Which occupied and virtual blocks of T1 and T2 matter: 8 electrons in 7 orbitals of thioketene with its C2–S bond stretched to 3.25 Å

Thioketene (C₂H₂S, SMILES C=C=S, with its heavy atoms numbered from the left), with its C2–S bond stretched from 1.56 to 3.25 Å. It lies in the yz plane. Bond lengths in Å: C1–C2 1.29. We keep 8 electrons in 7 localized RHF/def2-SVP orbitals, and freeze the other 22. Filled in the mean field: 1 = sp(C2), 2 = πx(C1–C2), 3 = py(S), 4 = px(S). Empty: 5 = py(C2), 6 = pz(S), 7 = πx*(C1–C2).

H = Σ h_pq E_pq + ½ Σ (pq|rs)(E_pq E_rs − δ_qr E_ps), where E_pq = a_p†a_q + b_p†b_q, and a and b annihilate up and down electrons. Our bounds are for this finite model, defined by these rounded integrals, with h_pq = h_qp, (pq|rs) = (qp|rs) = (rs|pq) and all others zero. All energies are in millihartree.
h11 = −2620, h22 = −2162, h33 = −2294, h44 = −2294, h55 = −2317, h66 = −2347, h77 = −1950, h16 = 26, h24 = −6, h27 = 304, h35 = −1, h47 = −4
(11|11) = 623, (11|22) = 383, (11|33) = 184, (11|44) = 184, (11|55) = 543, (11|66) = 213, (11|77) = 437, (22|22) = 464, (22|33) = 132, (22|44) = 132, (22|55) = 427, (22|66) = 145, (22|77) = 470, (33|33) = 476, (33|44) = 423, (33|55) = 157, (33|66) = 422, (33|77) = 138, (44|44) = 476, (44|55) = 156, (44|66) = 422, (44|77) = 138, (55|55) = 609, (55|66) = 177, (55|77) = 464, (66|66) = 474, (66|77) = 154, (77|77) = 506
(12|12) = 28, (15|15) = 82, (16|16) = 14, (17|17) = 53, (25|25) = 14, (26|26) = 1, (27|27) = 136, (34|34) = 27, (35|35) = 1, (36|36) = 27, (46|46) = 27, (56|56) = 2, (57|57) = 19, (67|67) = 1
(11|16) = −60, (11|24) = 2, (11|27) = −130, (11|35) = 8, (11|47) = −4, (22|16) = −35, (22|24) = −1, (22|27) = 5, (22|35) = 6, (22|47) = −5, (33|16) = 26, (33|27) = −21, (33|35) = −10, (33|47) = 6, (44|16) = 26, (44|27) = −21, (44|35) = −8, (44|47) = 7, (55|16) = −55, (55|24) = 1, (55|27) = −105, (55|35) = 9, (55|47) = −4, (66|16) = 29, (66|27) = −28, (66|35) = −7, (66|47) = 5, (77|16) = −42, (77|27) = −11, (77|35) = 7, (77|47) = −5
(12|14) = 1, (12|17) = −37, (12|26) = −4, (12|46) = 1, (12|67) = 5, (13|15) = 3, (13|36) = 3, (14|17) = −2, (14|46) = 3, (15|36) = 2, (15|56) = −12, (16|27) = 16, (16|35) = −2, (16|47) = 1, (17|26) = 5, (17|46) = −1, (17|67) = −8, (24|27) = −2, (25|57) = −14, (26|67) = −1, (27|35) = −2, (34|37) = 1, (34|45) = −1, (36|56) = −1

We want the energy E of the lowest singlet to within 0.7, using only some blocks of the three-index conditions. A block takes each factor from one class of the mean field's orbitals: occupied (o), {1,2,3,4}; virtual (v), {5,6,7}. The variational 2-RDM (two-electron reduced density matrix) lower bound, or bootstrap, is a semidefinite program. Its unknowns are the one- and two-body moments (expectation values), and it minimizes ⟨H⟩ under conditions that the true state meets. The moments that it finds, the minimizer, need not be those of any state. They can be taken real, and averaged over spin rotations and the changes of orbitals' signs that leave H unchanged. We start with the sum rules ⟨N⟩ = 8, ⟨E_pq N⟩ = 8⟨E_pq⟩ and ⟨S²⟩ = 0, and with ⟨O†O⟩ ≥ 0 for every O that removes two electrons (the P condition), adds two (Q) or moves one (G). At each step we try further conditions, shortlist them, and from that list keep the cheapest that meets the target, or else the cheapest that gains at least three quarters as much as the best. A new block can be a matrix of its own, or share one with other blocks, which adds the entries between them. If it joins the last matrix that we kept, we count only the rise in cost.

For orbital 1, say, α1 = a1†a1, β1 = b1†b1, α1′ = 1 − α1, n1 = E11, m1 = 2 − n1, S1 is its spin, and z1 and d1 project on zero and double occupation. A configuration lists the number of electrons in each orbital. The upper bound comes from a trial state, here the lowest singlet eigenvector, at −11119.98. Its main configurations, with their weights rounded down, are 2222000 73.9%, 2220020 10.1%, 2202020 9.9%, 2022002 2.6%, 0222200 1.4%, 2020022 0.35%. Numbers are computed in floating point unless they are called proved. Proved bounds are rounded outwards. Unproved energies and gains can be off by 1 in their last digit, as we round them so that they add up. Working uses the printed numbers, an expectation value given without working uses the unrounded moments, and a 0 may be a small number rounded.

Step 1. P, Q and G give −11130.45, which leaves a gap of 10.47. We show a few of the moments, rounded, in units of 10⁻⁴. We mostly pick ones that differ a lot from the trial state's, or that a test below depends on.
moment | meaning | trial state | minimizer
m2n5 | holes in πx(C1–C2) times electrons in py(C2) | 40 | 1249
n5n7 | electrons in py(C2) times electrons in πx*(C1–C2) | 34 | 999
S2·S5 | spin correlation of πx(C1–C2) and py(C2) | 0 | 292
S3·S5 | spin correlation of py(S) and py(C2) | −16 | −612
S5·S6 | spin correlation of py(C2) and pz(S) | −5 | −413
E61 | an electron from sp(C2) to pz(S) | 152 | 1152
E72 | an electron from πx(C1–C2) to πx*(C1–C2) | −56 | −20
Against the trial state, the minimizer changes the terms of H that move no electrons by +12.3. Among the others, it saves most on moving an electron from sp(C2) to pz(S) (−7.7), then an electron from πx(C1–C2) to πx*(C1–C2) (−3.9), then two electrons from sp(C2) and πx(C1–C2) to pz(S) and πx*(C1–C2) (−3.8).
With K = n5 + n6 + n7 electrons excited, ⟨K(K − 1)⟩/⟨K⟩ would be 1 for double excitations alone. It is 1.19 in the trial state and 1.60 in the minimizer, whose excitations come in larger bunches.

To find the numbered tests, we scan thousands of simple three-index inequalities at the minimizer, and pick a few that it breaks, favouring short ones with a large estimated gain.

Erdahl's T2 condition is ⟨O†O + OO†⟩ ≥ 0 for any sum O of products of a creator followed by two annihilators. The three-body terms cancel.
(1) This tests the spins and occupations of πx(C1–C2), py(C2) and πx*(C1–C2) with the T2 operators u = E52a7, v = E72a5 and w = E75a2, writing (u,v) for ⟨u†v + vu†⟩.
(u,u) = ⟨n7 + ½ m2n5 − ½ m2n7 − ½ n5n7 − 2 S2·S5⟩ = 993 + ½(1249) − ½(1886) − ½(999) − 2(292) = −409, which is already impossible
(v,v) = ⟨n5 − ½ m2n5 + ½ m2n7 − ½ n5n7 − 2 S2·S7⟩ = 1282 − ½(1249) + ½(1886) − ½(999) − 2(20) = 1061
(w,w) = ⟨n5 − ½ m2n5 + ½ m2n7 − ½ n5n7 − 2 S5·S7⟩ = 1282 − ½(1249) + ½(1886) − ½(999) − 2(105) = 891
(u,v) = ⟨−½ E75²⟩ = −½(286) = −143
(u,w) = ⟨−½ E75²⟩ = −½(286) = −143
(v,w) = ⟨−½ n5 + ¼ m2n5 − ¼ m2n7 + ¼ n5n7 − S2·S5 + S2·S7 + S5·S7⟩ = −½(1282) + ¼(1249) − ¼(1886) + ¼(999) − 292 + 20 + 105 = −717.5
For O = 3u + v + w, (O,O) = 9(−409) + 1061 + 891 + 6(−143) + 6(−143) + 2(−717.5) = −4880, which is impossible. The trial state gives 510.

T1 is like T2, but for products of three annihilators.
(2) This tests the spins and occupations of πx(C1–C2), py(C2) and πx*(C1–C2) with the T1 operators u = a2b5a7 and v = b2a5a7.
(u,u) = ⟨α2β5α7 + α2′β5′α7′⟩ = ⟨½ m2 − ¼ m2n5 − ¼ m2n7 + ¼ n5n7 − ⅓ S2·S5 + ⅓ S2·S7 − ⅓ S5·S7⟩ = ½(1215) − ¼(1249) − ¼(1886) + ¼(999) − ⅓(292) + ⅓(20) − ⅓(105) ≈ −52, which is already impossible
(v,v) = ⟨β2α5α7 + β2′α5′α7′⟩ = ⟨½ m2 − ¼ m2n5 − ¼ m2n7 + ¼ n5n7 − ⅓ S2·S5 − ⅓ S2·S7 + ⅓ S5·S7⟩ = ½(1215) − ¼(1249) − ¼(1886) + ¼(999) − ⅓(292) − ⅓(20) + ⅓(105) = 4.5
(u,v) = ⟨−a2†b5†b2a5⟩ = ⟨⅔ S2·S5⟩ = ⅔(292) ≈ 195
For O = u − v, (O,O) = −52 + 4.5 − 2(195) = −437.5, which is impossible. The trial state gives 6.6.

A condition's cost is its number of Lagrange multipliers: one for an equation or inequality, and r(r + 1)/2 for each spin block with r rows, which makes 3724 for P, Q and G. Its least eigenvalue is that of its matrix at the current minimizer, in the moments' units, with a row for each distinct product of operators. Its gain is the rise in the bound when we add it and solve again.
condition | cost | least eigenvalue | gain
T1 on ooo | 220 | 6832 | 0.00
T1 on oov | 1347 | −181 | 1.64
T1 on ovv | 744 | −244 | 2.16
T1 on vvv | 37 | 6691 | 0.00
T2 on o†oo | 2380 | −68 | 0.03
T2 on o†ov | 5832 | −239 | 1.97
T2 on o†vv | 744 | 6570 | 0.00
T2 on v†oo | 1347 | 6595 | 0.00
T2 on v†ov | 3294 | −260 | 2.54
T2 on v†vv | 423 | −111 | 0.37
We keep T1 on ovv, and the gap falls to 8.31.

Step 2.
moment | meaning | trial state | minimizer
m2n7 | holes in πx(C1–C2) times electrons in πx*(C1–C2) | 1385 | 1807
S1·S7 | spin correlation of sp(C2) and πx*(C1–C2) | 2 | 85
S2·S3 | spin correlation of πx(C1–C2) and py(S) | 0 | −303
S3·S5 | spin correlation of py(S) and py(C2) | −16 | −386
E61 | an electron from sp(C2) to pz(S) | 152 | 1075
⟨K(K − 1)⟩/⟨K⟩ is 1.77, against 1.19 in the trial state.

(3) This tests the amplitude for moving an electron from sp(C2) to pz(S) with the T2 operators u = E71a7, v = n7a1 and w = E76a7.
(u,u) = ⟨n7 − d7 − 2 S1·S7⟩ = 924 − 429 − 2(85) = 325
(v,v) = ⟨n7 + 2 d7⟩ = 924 + 2(429) = 1782
(w,w) = ⟨n7 − d7 − 2 S6·S7⟩ = 924 − 429 − 2(−154) = 803
(u,v) = ⟨−½ n7 − d7⟩ = −½(924) − 429 = −891
(u,w) = ⟨½ E61n7 + E71E67⟩ = ½(349) + (−17) = 157.5
(v,w) = 0
For O = 4u + 2v − w, (O,O) = 16(325) + 4(1782) + 803 + 16(−891) − 8(157.5) − 4(0) = −2385, which is impossible. The trial state gives 451.

(4) This tests the amplitude for moving a pair from sp(C2) to πx(C1–C2) with the T1 operators u = a2b2a7 and v = a1b1a7.
(u,u) = ⟨α2β2α7 + α2′β2′α7′⟩ = ⟨½ n7 + z2 − ½ m2n7⟩ = ½(924) + 383 − ½(1807) = −58.5, which is already impossible
(v,v) = ⟨α1β1α7 + α1′β1′α7′⟩ = ⟨½ n7 + z1 − ½ m1n7⟩ = ½(924) + 354 − ½(1032) = 300
(u,v) = ⟨a2†b2†b1a1⟩ = ⟨½ E21²⟩ = ½(238) = 119
For O = 4u − v, (O,O) = 16(−58.5) + 300 − 8(119) = −1588, which is impossible. The trial state gives 84.

From here on we list a block on its own only if its least eigenvalue is negative, and among the six lowest for single blocks. We try only a few shared matrices: up to five that add a block to the last matrix that we kept and, from step 3, up to two that pair new blocks of the other type, T1 or T2. Where there are more to choose from, we compare their least eigenvalues, and favour low ones. We solve with 12 conditions, and list 8.
condition | cost | least eigenvalue | gain
T1 on oov | 1347 | −122 | 1.35
T2 on o†oo | 2380 | −15 | 0.00
T2 on o†ov | 5832 | −91 | 0.38
T2 on v†ov | 3294 | −144 | 1.05
T2 on v†vv | 423 | −75 | 0.33
T1 on ovv and ooo in one matrix | 988 | −77 | 0.61
T1 on ovv and oov in one matrix | 3291 | −182 | 3.99
T1 on ovv and vvv in one matrix | 337 | −29 | 0.32
We keep T1 on ovv and oov in one matrix, and the gap falls to 4.32.

Step 3.
moment | meaning | trial state | minimizer
d7 | πx*(C1–C2) doubly occupied | 362 | 382
m1n6 | holes in sp(C2) times electrons in pz(S) | 234 | 1146
n5n6 | electrons in py(C2) times electrons in pz(S) | 205 | 1052
E61E72 | electrons from sp(C2) to pz(S) and from πx(C1–C2) to πx*(C1–C2) | −439 | −1035
E71E62 | electrons from sp(C2) to πx*(C1–C2) and from πx(C1–C2) to pz(S) | −37 | −886
⟨K(K − 1)⟩/⟨K⟩ is 1.55, against 1.19 in the trial state.

(5) This tests the amplitude for moving two electrons from sp(C2) and πx(C1–C2) to pz(S) and πx*(C1–C2) with the T2 operators u = b7†b2a7, v = b6†b1a7 and w = a1†a6a7.
(u,u) = ⟨β2α7β7′ + β2′α7′β7⟩ = ⟨½ n7 − d7 − ⅔ S2·S7⟩ = 3
(v,v) = ⟨β1β6′α7 + β1′β6α7′⟩ = ⟨½ n7 + ¼ m1n6 − ¼ m1n7 − ¼ n6n7 − ⅓ S1·S6 − ⅓ S1·S7 + ⅓ S6·S7⟩ = 481
(w,w) = ⟨α1′α6α7 + α1α6′α7′⟩ = ⟨1 − ½ m1 − ½ n6 − ½ n7 + ¼ m1n6 + ¼ m1n7 + ¼ n6n7 − ⅓ S1·S6 − ⅓ S1·S7 + ⅓ S6·S7⟩ = 7546
(u,v) = ⟨−b1†b7†b6b2⟩ = ⟨−⅙ E12E76 + ⅙ E72E16⟩ = 83
(u,w) = ⟨a6†b7†b2a1⟩ = ⟨⅓ E61E72 + ⅙ E71E62⟩ = −493
(v,w) = ⟨a6†b6†b1a1⟩ = ⟨½ E61²⟩ = −304
For O = 20u − 2v + w, (O,O) = 400(3) + 4(481) + 7546 − 80(83) + 40(−493) − 4(−304) = −14474, which is impossible. The trial state gives 4382.

(6) This tests the amplitude for moving two electrons from sp(C2) and πx(C1–C2) to pz(S) and πx*(C1–C2) with the T2 operators u = E71a7, v = n7a1 and w = E27a6.
(u,u) = ⟨n7 − d7 − 2 S1·S7⟩ = 360
(v,v) = ⟨n7 + 2 d7⟩ = 1535
(w,w) = ⟨2 − m2 − n6 − n7 + ½ m2n6 + ½ m2n7 + ½ n6n7 − 2 S2·S7⟩ = 15113
(u,v) = ⟨−½ n7 − d7⟩ = −768
(u,w) = ⟨−½ E71E62⟩ = 443
(v,w) = ⟨−½ E61E72⟩ = 518
For O = 20u + 10v − w, (O,O) = 400(360) + 100(1535) + 15113 + 400(−768) − 40(443) − 20(518) = −22667, which is impossible. The trial state gives 12181.

We solve with 12 conditions, and list 7.
condition | cost | least eigenvalue | gain
T2 on o†ov | 5832 | −26 | 0.08
T2 on v†ov | 3294 | −20 | 0.19
T2 on v†vv | 423 | −14 | 0.08
T1 on ovv, oov and ooo in one matrix | 2020 | −90 | 0.53
T1 on ovv, oov and vvv in one matrix | 739 | −91 | 1.01
T2 on o†ov and v†oo in one matrix | 12651 | −87 | 0.59
T2 on o†vv and v†ov in one matrix | 7062 | −66 | 0.79
We keep T1 on ovv, oov and vvv in one matrix, and the gap falls to 3.31.

Step 4.
moment | meaning | trial state | minimizer
d7 | πx*(C1–C2) doubly occupied | 362 | 376
m1n6 | holes in sp(C2) times electrons in pz(S) | 234 | 1083
n5n6 | electrons in py(C2) times electrons in pz(S) | 205 | 994
S1·S7 | spin correlation of sp(C2) and πx*(C1–C2) | 2 | 15
E61 | an electron from sp(C2) to pz(S) | 152 | 604
Against the trial state, the minimizer changes the terms of H that move no electrons by +5.5. Among the others, it saves most on moving an electron from sp(C2) to pz(S) (−2.6), then an electron from πx(C1–C2) to πx*(C1–C2) (−1.6), then two electrons from sp(C2) and πx(C1–C2) to pz(S) and πx*(C1–C2) (−1.6).
⟨K(K − 1)⟩/⟨K⟩ is 1.40, against 1.19 in the trial state.

(7) This tests the spins and occupations of sp(C2) and πx*(C1–C2) with the T2 operators u = E71a7 and v = n7a1.
(u,u) = ⟨n7 − d7 − 2 S1·S7⟩ = 758 − 376 − 2(15) = 352
(v,v) = ⟨n7 + 2 d7⟩ = 758 + 2(376) = 1510
(u,v) = ⟨−½ n7 − d7⟩ = −½(758) − 376 = −755
For O = 2u + v, (O,O) = 4(352) + 1510 + 4(−755) = −102, which is impossible. The trial state gives 20.5.

We solve with 10 conditions, and list 6.
condition | cost | least eigenvalue | gain
T2 on o†ov | 5832 | −14 | 0.05
T2 on v†ov | 3294 | −24 | 0.17
T2 on v†vv | 423 | −7.5 | 0.03
T1 on ovv, oov, vvv and ooo in one matrix | 2184 | −18 | 0.17
T2 on o†ov and v†oo in one matrix | 12651 | −53 | 0.19
T2 on o†vv and v†ov in one matrix | 7062 | −45 | 0.39
We keep T2 on o†vv and v†ov in one matrix, and the gap falls to 2.92.

Step 5.
moment | meaning | trial state | minimizer
z1 | sp(C2) empty | 211 | 260
m1n6 | holes in sp(C2) times electrons in pz(S) | 234 | 967
n5n6 | electrons in py(C2) times electrons in pz(S) | 205 | 872
S1·S6 | spin correlation of sp(C2) and pz(S) | −22 | −125
E61 | an electron from sp(C2) to pz(S) | 152 | 623

(8) This tests the spins and occupations of sp(C2), py(C2) and pz(S) with the T2 operators u = b1†a1a6, v = b5†a5a6 and w = b5†a1a5.
(u,u) = ⟨α1β1′α6 + α1′β1α6′⟩ = ⟨½ m1 − z1 + ⅔ S1·S6⟩ = ½(672) − 260 + ⅔(−125) ≈ −7.3, which is already impossible
(v,v) = ⟨α5β5′α6 + α5′β5α6′⟩ = ⟨½ n5 − d5 + ⅔ S5·S6⟩ = ½(658) − 216 + ⅔(−59) ≈ 74
(w,w) = ⟨α1α5β5′ + α1′α5′β5⟩ = ⟨½ n5 − d5 + ⅔ S1·S5⟩ = ½(658) − 216 + ⅔(38) ≈ 138
(u,v) = ⟨−a1†b5†b1a5⟩ = ⟨⅔ S1·S5⟩ = ⅔(38) ≈ 25.3
(u,w) = ⟨−a6†b5†b1a5⟩ = ⟨−⅙ E61n5 − ⅓ E51E65⟩ = −⅙(150) − ⅓(−16) ≈ −19.7
(v,w) = ⟨−a6†a1α5 + a6†a1β5⟩ = ⟨⅙ E61n5 + ⅓ E51E65⟩ = ⅙(150) + ⅓(−16) ≈ 19.7
For O = 6u − 2v + w, (O,O) = 36(−7.3) + 4(74) + 138 − 24(25.3) + 12(−19.7) − 4(19.7) ≈ −751, which is impossible. The trial state gives 90.

We solve with 9 conditions, and list 6.
condition | cost | least eigenvalue | gain
T2 on o†oo | 2380 | −7.7 | 0.00
T2 on o†ov | 5832 | −26 | 0.03
T2 on o†vv, v†ov and o†oo in one matrix | 10444 | −56 | 0.67
T2 on o†vv, v†ov and o†ov in one matrix | 18504 | −41 | 0.34
T2 on o†vv, v†ov and v†oo in one matrix | 7395 | −9.1 | 0.02
T2 on o†vv, v†ov and v†vv in one matrix | 3771 | −29 | 0.11
We keep T2 on o†vv, v†ov and o†oo in one matrix, and the gap falls to 2.25.

Step 6.
moment | meaning | trial state | minimizer
m1n6 | holes in sp(C2) times electrons in pz(S) | 234 | 921
S1·S5 | spin correlation of sp(C2) and py(C2) | 4 | 52
S1·S6 | spin correlation of sp(C2) and pz(S) | −22 | −148
S3·S5 | spin correlation of py(S) and py(C2) | −16 | −150
E61 | an electron from sp(C2) to pz(S) | 152 | 618

(9) This tests the amplitude for moving an electron from sp(C2) to pz(S) with the T2 operators u = b1†a1a6, v = b5†a5a6 and w = b5†a1a5.
(u,u) = ⟨α1β1′α6 + α1′β1α6′⟩ = ⟨½ m1 − z1 + ⅔ S1·S6⟩ = ½(700) − 236 + ⅔(−148) ≈ 15.3
(v,v) = ⟨α5β5′α6 + α5′β5α6′⟩ = ⟨½ n5 − d5 + ⅔ S5·S6⟩ = ½(687) − 206 + ⅔(−106) ≈ 67
(w,w) = ⟨α1α5β5′ + α1′α5′β5⟩ = ⟨½ n5 − d5 + ⅔ S1·S5⟩ = ½(687) − 206 + ⅔(52) ≈ 172
(u,v) = ⟨−a1†b5†b1a5⟩ = ⟨⅔ S1·S5⟩ = ⅔(52) ≈ 35
(u,w) = ⟨−a6†b5†b1a5⟩ = ⟨−⅙ E61n5 − ⅓ E51E65⟩ = −⅙(196) − ⅓(−4) ≈ −31
(v,w) = ⟨−a6†a1α5 + a6†a1β5⟩ = ⟨⅙ E61n5 + ⅓ E51E65⟩ = ⅙(196) + ⅓(−4) ≈ 31
For O = 3u − 2v + w, (O,O) = 9(15.3) + 4(67) + 172 − 12(35) + 6(−31) − 4(31) ≈ −152, which is impossible. The trial state gives 39.

We solve with 7 conditions, and list 4.
condition | cost | least eigenvalue | gain
T2 on o†ov | 5832 | −5.5 | 0.01
T2 on o†vv, v†ov, o†oo and o†ov in one matrix | 25800 | −46 | 1.05
T2 on o†vv, v†ov, o†oo and v†oo in one matrix | 10899 | −7.5 | 0.17
T2 on o†vv, v†ov, o†oo and v†vv in one matrix | 5715 | −18 | 0.38
We keep T2 on o†vv, v†ov, o†oo and o†ov in one matrix, and the gap falls to 1.20.

Step 7.
moment | meaning | trial state | minimizer
m1n6 | holes in sp(C2) times electrons in pz(S) | 234 | 663
n5n6 | electrons in py(C2) times electrons in pz(S) | 205 | 604
S3·S5 | spin correlation of py(S) and py(C2) | −16 | −76
E61 | an electron from sp(C2) to pz(S) | 152 | 340
E72 | an electron from πx(C1–C2) to πx*(C1–C2) | −56 | −50
Against the trial state, the minimizer changes the terms of H that move no electrons by +2.61. Among the others, it saves most on moving an electron from sp(C2) to pz(S) (−1.55), then an electron from πx(C1–C2) to πx*(C1–C2) (−1.01), then two electrons from sp(C2) and πx(C1–C2) to pz(S) and πx*(C1–C2) (−0.58).

We solve with 5 conditions, and list 2.
condition | cost | least eigenvalue | gain
T2 on o†vv, v†ov, o†oo, o†ov and v†oo in one matrix | 16371 | −9.0 | 0.20
T2 on o†vv, v†ov, o†oo, o†ov and v†vv in one matrix | 8739 | −11 | 0.54
We keep T2 on o†vv, v†ov, o†oo, o†ov and v†vv in one matrix, and the gap falls to 0.66.

T2′ extends T2 by letting each of its two squares add its own single annihilators, on any of the same orbitals, to O.
These seven additions cost 56819, and meet the target. Leaving out each matrix in turn would lose 0.06 and 2.65. For comparison, P, Q and G would leave 3.14 with all of T1 at a cost of 6958, or 0.31 with all of T2′ at a cost of 74781.

For the conditions that we kept, the Lagrange multipliers write H as a constant plus terms with nonnegative expectation values (a sum-of-squares certificate, too long to print). Rounding them and the trial state, checking in exact arithmetic and rounding the result outwards proves −11120.65 ≤ E ≤ −11119.97.
Evaluating the certificate in the trial state shows where the remaining gap is, rounded so as to add up: 0.04 in P, 0.04 in Q, 0.12 in G, 0.04 in T1 on ovv, oov and vvv in one matrix and 0.42 in T2 on o†vv, v†ov, o†oo, o†ov and v†vv in one matrix.